H₄³⁺ as a chain with a short middle bond: a two-sided bound from Temple's inequality, with the next level bounded by Sturmians

An electron moves around these fixed nuclei, with positions (x, y, z) in bohr:
  1: charge 1 at (0, 0, −3.6)
  2: charge 1 at (0, 0, −1)
  3: charge 1 at (0, 0, 1)
  4: charge 1 at (0, 0, 3.6)
E is the ground-state energy. In atomic units, without the constant repulsion between the nuclei, H = −∇²/2 + V, where V is the sum over the nuclei of −(charge)/(distance from the nucleus). Write Δ for ∇².
A variational calculation with many Gaussians gives E ≈ −1.6895 (computed). It guides the search, but the proof does not rely on it. The task is to bound E from both sides, without a basis set. Proved bounds are rounded outwards at each step, and the window comes from the printed bounds.

Let E₁ be the next level among states that are even in x, y and z, as the lowest one is. On these states (H − E)(H − E₁) ≥ 0, as no level lies between. For a trial state with mean ⟨H⟩ < E₁ and variance σ² = ⟨H²⟩ − ⟨H⟩², that gives
  ⟨H⟩ − σ²/(E₁ − ⟨H⟩) ≤ E ≤ ⟨H⟩ (Temple's inequality).
E₁ may be replaced by a proved lower bound that is still above ⟨H⟩, but not by a variational estimate, which is too high. So first bound E₁ from below.

Let T = (k² − ∇²)/2. By the Birman–Schwinger principle, H has as many levels below −k²/2 as −kT⁻¹V has eigenvalues above k. For one nucleus of charge Z, that operator's eigenvalues are Z/n, and its eigenfunctions are the Sturmians of shell n, which are hydrogen-like orbitals that all have the exponent k. Keep the shells n ≤ N on each nucleus, and raise its other eigenvalues to Z/(N + 1). In the inner product ⟨f|T|g⟩, that gives
  −kT⁻¹V ≤ C + F,
where the number C is the sum of Z/(N + 1) over the nuclei, and F is the sum of Z(1/n − 1/(N + 1)) times the projection on each shell that is kept. F has finite rank, so its eigenvalues are those of a small matrix of the Sturmians' overlaps. These are polynomials times exponentials, such as (1 + kR) exp(−kR) for two 1s Sturmians a distance R apart. If C plus F's second largest eigenvalue on these states is at most k, then E₁ ≥ −k²/2. Each step tries one more shell on each group of nuclei, up to N = 3, and keeps the best if it gains enough. Here are the smallest such k, rounded up, as shells are added, where N is listed for the groups of nuclei {1, 4} and {2, 3}:
  N | size of the matrix | C | k | F's two largest eigenvalues | −k²/2, rounded down
  1, 1 | 2 | 2.000 | 2.5 | 0.522, 0.499 | −3.125
  2, 1 | 4 | 1.667 | 2.21 | 0.668, 0.534 | −2.443
  1, 2 | 4 | 1.667 | 2.17 | 0.730, 0.503 | −2.355 (kept)
  2, 2 | 6 | 1.333 | 2 | 0.760, 0.667 | −2.000 (kept)
  1, 3 | 8 | 1.500 | 2.03 | 0.877, 0.521 | −2.061
  3, 2 | 10 | 1.167 | 1.91 | 0.809, 0.740 | −1.825
  2, 3 | 10 | 1.167 | 1.86 | 0.922, 0.692 | −1.730 (kept)
  3, 3 | 14 | 1.000 | 1.78 | 0.978, 0.774 | −1.585 (kept)
At k = 1.78, the condition was verified in interval arithmetic, which proves E₁ ≥ −1.585.

Terms that are alike share a coefficient, and are written as sums:
  Σ is over all the nuclei
  Σ_A is over nuclei 1 and 4
  Σ_B is over nuclei 2 and 3
  Σ_K is over the pair (2, 3), 2.0 apart
  Σ_L is over the pairs (1, 2) and (4, 3), 2.6 apart
Inside a sum, a is the electron's distance from the first nucleus and b from the second. So |∇a| = 1 and Δa = 2/a, and c = ∇a·∇b is the cosine of the angle between the directions to the two nuclei. Also r² = x² + y² + z².

Now take ψ = P, with P a combination of Slater-like functions, so that Hψ = VP − ΔP/2. The variance is the mean square of Hψ/ψ − ⟨H⟩, the deviation of the local energy. The tables of regions show where that is large, but do not steer the search. Each round scans a fixed list of functions, with exponents and constants sized from the variational calculation, skipping any that are nearly combinations of those in use. Of the candidates that do not raise ⟨H⟩ too far, it keeps the one that gives the least σ². The others shown are sampled afterwards, favouring a low σ² or ⟨H⟩ but leaving out near-ties with the one kept. These rounds are only computed, and the last state is then treated rigorously.

Using the computed E, draw an exponent at random near 0.9√(−2E), and round it. Start with equal orbitals on all the nuclei, P = Σ(exp(−1.7a)).
Then ⟨H⟩ ≈ −1.415 and σ² ≈ 1.1. As ⟨H⟩ is above −1.585, this gives no lower bound yet.

Round 1. The variance comes from these regions:
  region | probability | share of σ² | mean deviation there
  within 0.5 of nucleus 1 or 4 | 10% | 50% | 1.6
  within 0.5 of nucleus 2 or 3 | 11% | 34% | 1.0
  in between | 76% | 15% | −0.32
  over 2 from every nucleus | 3% | 1% | −0.5
Some of the candidates have these Laplacians:
  f = Σ_K(exp(−1.5a − 1.5b)), Δf = Σ_K((−3/a − 3/b + 4.5 + 4.5c) exp(−1.5a − 1.5b)).
  f = Σ_L(b² exp(−1.7a)), Δf = Σ_L((6 − 3.4b²/a + 2.89b² − 6.8bc) exp(−1.7a)).
  f = Σ_L((a + b) exp(−0.85a − 0.85b)), Δf = Σ_L((2/a − 1.7(a + b)/a + 2/b − 1.7(a + b)/b − 3.4(1 + c) + 1.445(1 + c)(a + b)) exp(−0.85a − 0.85b)).
  f = Σ_A(exp(−6a)), Δf = Σ_A((36 − 12/a) exp(−6a)).
  f = Σ_K((a + b) exp(−0.85a − 0.85b)), Δf = Σ_K((2/a − 1.7(a + b)/a + 2/b − 1.7(a + b)/b − 3.4(1 + c) + 1.445(1 + c)(a + b)) exp(−0.85a − 0.85b)).
  f = Σ_L((a + b)² exp(−0.85a − 0.85b)), Δf = Σ_L((4(a + b)/a − 1.7(a + b)²/a + 4(a + b)/b − 1.7(a + b)²/b + 4(1 + c) − 6.8(1 + c)(a + b) + 1.445(1 + c)(a + b)²) exp(−0.85a − 0.85b)).
With the coefficients that minimize σ² for each of the 81 candidates, the results include:
  function | its coefficient | ⟨H⟩ | σ²
  Σ_K(exp(−1.5a − 1.5b)) | 7.5 | −1.457 | 1.05
  Σ_L(b² exp(−1.7a)) | −0.074 | −1.508 | 1.07
  Σ_L((a + b) exp(−0.85a − 0.85b)) | 3.2 | −1.535 | 0.0653
  Σ_A(exp(−6a)) | −0.19 | −1.435 | 0.773
  Σ_K((a + b) exp(−0.85a − 0.85b)) | 4.0 | −1.663 | 0.0802
  Σ_L((a + b)² exp(−0.85a − 0.85b)) | 0.60 | −1.524 | 0.0931
Keep Σ_L((a + b) exp(−0.85a − 0.85b)). Rounded, P = Σ(exp(−1.7a)) + 3 Σ_L((a + b) exp(−0.85a − 0.85b)).
Then ⟨H⟩ ≈ −1.537 and σ² ≈ 0.066. As ⟨H⟩ is above −1.585, this gives no lower bound yet.

Round 2. The variance comes from these regions:
  region | probability | share of σ² | mean deviation there
  within 0.5 of nucleus 1 or 4 | 4% | 9% | 0.27
  within 0.5 of nucleus 2 or 3 | 5% | 8% | −0.31
  in between | 80% | 79% | −0.01
  over 2 from every nucleus | 11% | 4% | 0.09
Some of the candidates have these Laplacians:
  f = Σ_L(exp(−1.7a)/(1 + b)), Δf = Σ_L((−3.4/(a(1 + b)) + 2.89/(1 + b) − 2/(b(1 + b)²) + 3.4c/(1 + b)² + 2/(1 + b)³) exp(−1.7a)).
  f = exp(−3√(5 + r²)), Δf = (9r²/(5 + r²) + 3r²/((5 + r²)√(5 + r²)) − 9/√(5 + r²)) exp(−3√(5 + r²)).
  f = Σ_B(a exp(−6a)), Δf = Σ_B((2/a − 24 + 36a) exp(−6a)).
  f = Σ_B(exp(−6a)), Δf = Σ_B((36 − 12/a) exp(−6a)).
  f = Σ_K(exp(−0.34a − 1.36b) + exp(−1.36a − 0.34b)), Δf = Σ_K((−0.68/a − 2.72/b + 0.1156(17 + 8c)) exp(−0.34a − 1.36b) + (−2.72/a − 0.68/b + 0.1156(17 + 8c)) exp(−1.36a − 0.34b)).
With the coefficients that minimize σ² for each of the 80 candidates, the results include:
  function | its coefficient | ⟨H⟩ | σ²
  Σ_L(exp(−1.7a)/(1 + b)) | −0.94 | −1.549 | 0.0634
  exp(−3√(5 + r²)) | 410 | −1.592 | 0.0526
  Σ_B(a exp(−6a)) | no gain (meaning under about 1%)
  Σ_B(exp(−6a)) | no gain
  Σ_K(exp(−0.34a − 1.36b) + exp(−1.36a − 0.34b)) | 13 | −1.664 | 0.0291
Keep Σ_K(exp(−0.34a − 1.36b) + exp(−1.36a − 0.34b)). Rounded, P = Σ(exp(−1.7a)) + 8 Σ_L((a + b) exp(−0.85a − 0.85b)) + 13 Σ_K(exp(−0.34a − 1.36b) + exp(−1.36a − 0.34b)).
Then ⟨H⟩ ≈ −1.661 and σ² ≈ 0.029. Temple's correction is about 0.029/0.076 ≈ 0.38.

Round 3. The variance comes from these regions:
  region | probability | share of σ² | mean deviation there
  within 0.5 of nucleus 1 or 4 | 1% | 8% | −0.22
  within 0.5 of nucleus 2 or 3 | 9% | 20% | 0.07
  in between | 81% | 62% | −0.01
  over 2 from every nucleus | 9% | 10% | 0.09
Some of the candidates have these Laplacians:
  f = Σ_K(exp(−0.85a − 0.85b)), Δf = Σ_K((−1.7/a − 1.7/b + 1.445(1 + c)) exp(−0.85a − 0.85b)).
  f = Σ_A(exp(−1.7a)/(1 + a)), Δf = Σ_A((−3.4/(a(1 + a)) + 2.89/(1 + a) − 2/(a(1 + a)²) + 3.4/(1 + a)² + 2/(1 + a)³) exp(−1.7a)).
  f = Σ_L(ab exp(−0.85a − 0.85b)), Δf = Σ_L((2a/b + 2b/a − 1.7a(2 + c) − 1.7b(2 + c) + 2c + 1.445ab(1 + c)) exp(−0.85a − 0.85b)).
  f = Σ_K(exp(−1.7a − 0.85b) + exp(−0.85a − 1.7b)), Δf = Σ_K((−3.4/a − 1.7/b + 0.7225(5 + 4c)) exp(−1.7a − 0.85b) + (−1.7/a − 3.4/b + 0.7225(5 + 4c)) exp(−0.85a − 1.7b)).
  f = Σ_L((b² − a²) exp(−6b)), Δf = Σ_L((12a²/b − 36b − 36a² + 24ac + 36b²) exp(−6b)).
With the coefficients that minimize σ² for each of the 79 candidates, the results include:
  function | its coefficient | ⟨H⟩ | σ²
  Σ_K((a + b) exp(−0.85a − 0.85b)) | 5.5 | −1.6863 | 0.00490
  Σ_K(exp(−0.85a − 0.85b)) | 9.7 | −1.6706 | 0.0209
  Σ_A(exp(−1.7a)/(1 + a)) | −1.7 | −1.6756 | 0.0214
  Σ_L(ab exp(−0.85a − 0.85b)) | no gain
  Σ_K(exp(−1.7a − 0.85b) + exp(−0.85a − 1.7b)) | −40 | −1.6860 | 0.0101
  Σ_L((b² − a²) exp(−6b)) | 0.060 | −1.6723 | 0.0205
Keep Σ_K((a + b) exp(−0.85a − 0.85b)). Rounded, P = Σ(exp(−1.7a)) + 3 Σ_L((a + b) exp(−0.85a − 0.85b)) + 10 Σ_K(exp(−0.34a − 1.36b) + exp(−1.36a − 0.34b)) + 5.5 Σ_K((a + b) exp(−0.85a − 0.85b)).
Then ⟨H⟩ ≈ −1.686 and σ² ≈ 0.0049. Temple's correction is about 0.0049/0.10 ≈ 0.049.

Round 4. The variance comes from these regions:
  region | probability | share of σ² | mean deviation there
  within 0.5 of nucleus 1 or 4 | under 0.5% | 2% | 0.04
  within 0.5 of nucleus 2 or 3 | 10% | 19% | −0.04
  in between | 82% | 67% | within ±0.005
  over 2 from every nucleus | 8% | 12% | 0.08
Some of the candidates have these Laplacians:
  f = Σ_L(exp(−0.85a − 0.85b)), Δf = Σ_L((−1.7/a − 1.7/b + 1.445(1 + c)) exp(−0.85a − 0.85b)).
  f = Σ_B(exp(−1.7a)/(1 + a)), Δf = Σ_B((−3.4/(a(1 + a)) + 2.89/(1 + a) − 2/(a(1 + a)²) + 3.4/(1 + a)² + 2/(1 + a)³) exp(−1.7a)).
  f = z² exp(−1.7√(1 + r²))/(1 + r²), Δf = (2/(1 + r²) − 11.9z²/((1 + r²)√(1 + r²)) − 14z²/(1 + r²)² + 2.89r²z²/(1 + r²)² + 8.5r²z²/((1 + r²)²√(1 + r²)) + 8r²z²/(1 + r²)³) exp(−1.7√(1 + r²)).
  f = Σ_A(a³ exp(−1.7a)), Δf = Σ_A((12a − 13.6a² + 2.89a³) exp(−1.7a)).
With the coefficients that minimize σ² for each of the 78 candidates, the results include:
  function | its coefficient | ⟨H⟩ | σ²
  Σ_L((a + b)² exp(−0.85a − 0.85b)) | −0.73 | −1.6884 | 0.00211
  Σ_L(exp(−0.85a − 0.85b)) | 11 | −1.6885 | 0.00191
  Σ_B(exp(−1.7a)/(1 + a)) | −0.12 | −1.6863 | 0.00485
  z² exp(−1.7√(1 + r²))/(1 + r²) | 2.8 | −1.6868 | 0.00446
  Σ_A(a³ exp(−1.7a)) | −0.14 | −1.6868 | 0.00442
Keep Σ_L(exp(−0.85a − 0.85b)). Rounded, P = Σ(exp(−1.7a)) + 1.3 Σ_L((a + b) exp(−0.85a − 0.85b)) + 15 Σ_K(exp(−0.34a − 1.36b) + exp(−1.36a − 0.34b)) + 9 Σ_K((a + b) exp(−0.85a − 0.85b)) + 11 Σ_L(exp(−0.85a − 0.85b)).
Then ⟨H⟩ ≈ −1.688 and σ² ≈ 0.0019. Temple's correction is about 0.0019/0.10 ≈ 0.019.

Round 5. The variance comes from these regions:
  region | probability | share of σ² | mean deviation there
  within 0.5 of nucleus 1 or 4 | under 0.5% | 2% | 0.07
  within 0.5 of nucleus 2 or 3 | 10% | 19% | −0.04
  in between | 82% | 72% | 0.001
  over 2 from every nucleus | 8% | 7% | 0.036
Some of the candidates have these Laplacians:
  f = Σ_A(a² exp(−3a)), Δf = Σ_A((6 − 18a + 9a²) exp(−3a)).
  f = z² exp(−3√(5 + r²)), Δf = (2 + 9r²z²/(5 + r²) + 3r²z²/((5 + r²)√(5 + r²)) − 21z²/√(5 + r²)) exp(−3√(5 + r²)).
  f = exp(−1.7√(5 + r²)), Δf = (2.89r²/(5 + r²) + 1.7r²/((5 + r²)√(5 + r²)) − 5.1/√(5 + r²)) exp(−1.7√(5 + r²)).
With the coefficients that minimize σ² for each of the 77 candidates, the results include:
  function | its coefficient | ⟨H⟩ | σ²
  Σ_A(a² exp(−3a)) | −0.47 | −1.68860 | 0.00188
  exp(−3√(5 + r²)) | −400 | −1.68869 | 0.00166
  z² exp(−3√(5 + r²)) | 580 | −1.68938 | 6.03×10⁻⁴
  Σ_B(exp(−6a)) | −0.090 | −1.68857 | 0.00177
  exp(−1.7√(5 + r²)) | −130 | −1.68916 | 8.03×10⁻⁴
Keep z² exp(−3√(5 + r²)). Rounded, P = Σ(exp(−1.7a)) + Σ_L((a + b) exp(−0.85a − 0.85b)) + 17 Σ_K(exp(−0.34a − 1.36b) + exp(−1.36a − 0.34b)) + 9 Σ_K((a + b) exp(−0.85a − 0.85b)) + 11 Σ_L(exp(−0.85a − 0.85b)) + 600z² exp(−3√(5 + r²)).
Then ⟨H⟩ ≈ −1.6894 and σ² ≈ 6.1×10⁻⁴. Temple's correction is about 6.1×10⁻⁴/0.10 ≈ 0.0061.

Round 6. The variance comes from these regions:
  region | probability | share of σ² | mean deviation there
  within 0.5 of nucleus 1 or 4 | under 0.5% | 3% | 0.03
  within 0.5 of nucleus 2 or 3 | 11% | 45% | −0.01
  in between | 82% | 48% | within ±0.0005
  over 2 from every nucleus | 7% | 4% | 0.008
Some of the candidates have these Laplacians:
  f = Σ_L(exp(−0.85a − 1.7b)), Δf = Σ_L((−1.7/a − 3.4/b + 0.7225(5 + 4c)) exp(−0.85a − 1.7b)).
  f = Σ_K(b² exp(−1.7a) + a² exp(−1.7b)), Δf = Σ_K((6 − 3.4b²/a + 2.89b² − 6.8bc) exp(−1.7a) + (6 − 3.4a²/b + 2.89a² − 6.8ac) exp(−1.7b)).
  f = Σ_L(b exp(−1.7a)), Δf = Σ_L((2/b − 3.4b/a + 2.89b − 3.4c) exp(−1.7a)).
  f = Σ_L(a² exp(−1.7b)), Δf = Σ_L((6 − 3.4a²/b + 2.89a² − 6.8ac) exp(−1.7b)).
With the coefficients that minimize σ² for each of the 76 candidates, the results include:
  function | its coefficient | ⟨H⟩ | σ²
  z² exp(−1.7√(1 + r²))/(1 + r²) | −4.3 | −1.68942 | 4.54×10⁻⁴
  Σ_L(exp(−0.85a − 1.7b)) | 5.1 | −1.68939 | 3.38×10⁻⁴
  Σ_K(b² exp(−1.7a) + a² exp(−1.7b)) | 0.11 | −1.68937 | 3.68×10⁻⁴
  Σ_L(b exp(−1.7a)) | −0.060 | −1.68938 | 5.92×10⁻⁴
  Σ_L(a² exp(−1.7b)) | −0.17 | −1.68941 | 2.99×10⁻⁴
Keep Σ_L(a² exp(−1.7b)). Rounded, P = Σ(exp(−1.7a)) + 1.3 Σ_L((a + b) exp(−0.85a − 0.85b)) + 17.4 Σ_K(exp(−0.34a − 1.36b) + exp(−1.36a − 0.34b)) + 7.8 Σ_K((a + b) exp(−0.85a − 0.85b)) + 8 Σ_L(exp(−0.85a − 0.85b)) + 400z² exp(−3√(5 + r²)) − 0.17 Σ_L(a² exp(−1.7b)).
Then ⟨H⟩ ≈ −1.6894 and σ² ≈ 3.0×10⁻⁴. Temple's correction is about 3.0×10⁻⁴/0.10 ≈ 0.0030.
One more round still finds a gain, but only six rounds were planned, so stop here.

For the last state kept, integration with interval arithmetic on boxes, with separate bounds at the nuclei and far away, gives −1.68946 ≤ ⟨H⟩ ≤ −1.68937 and σ² ≤ 3.01×10⁻⁴. Temple's correction is at most 3.01×10⁻⁴/0.104 ≤ 0.00290, which proves −1.69236 ≤ E ≤ −1.68937, a window of 0.0030.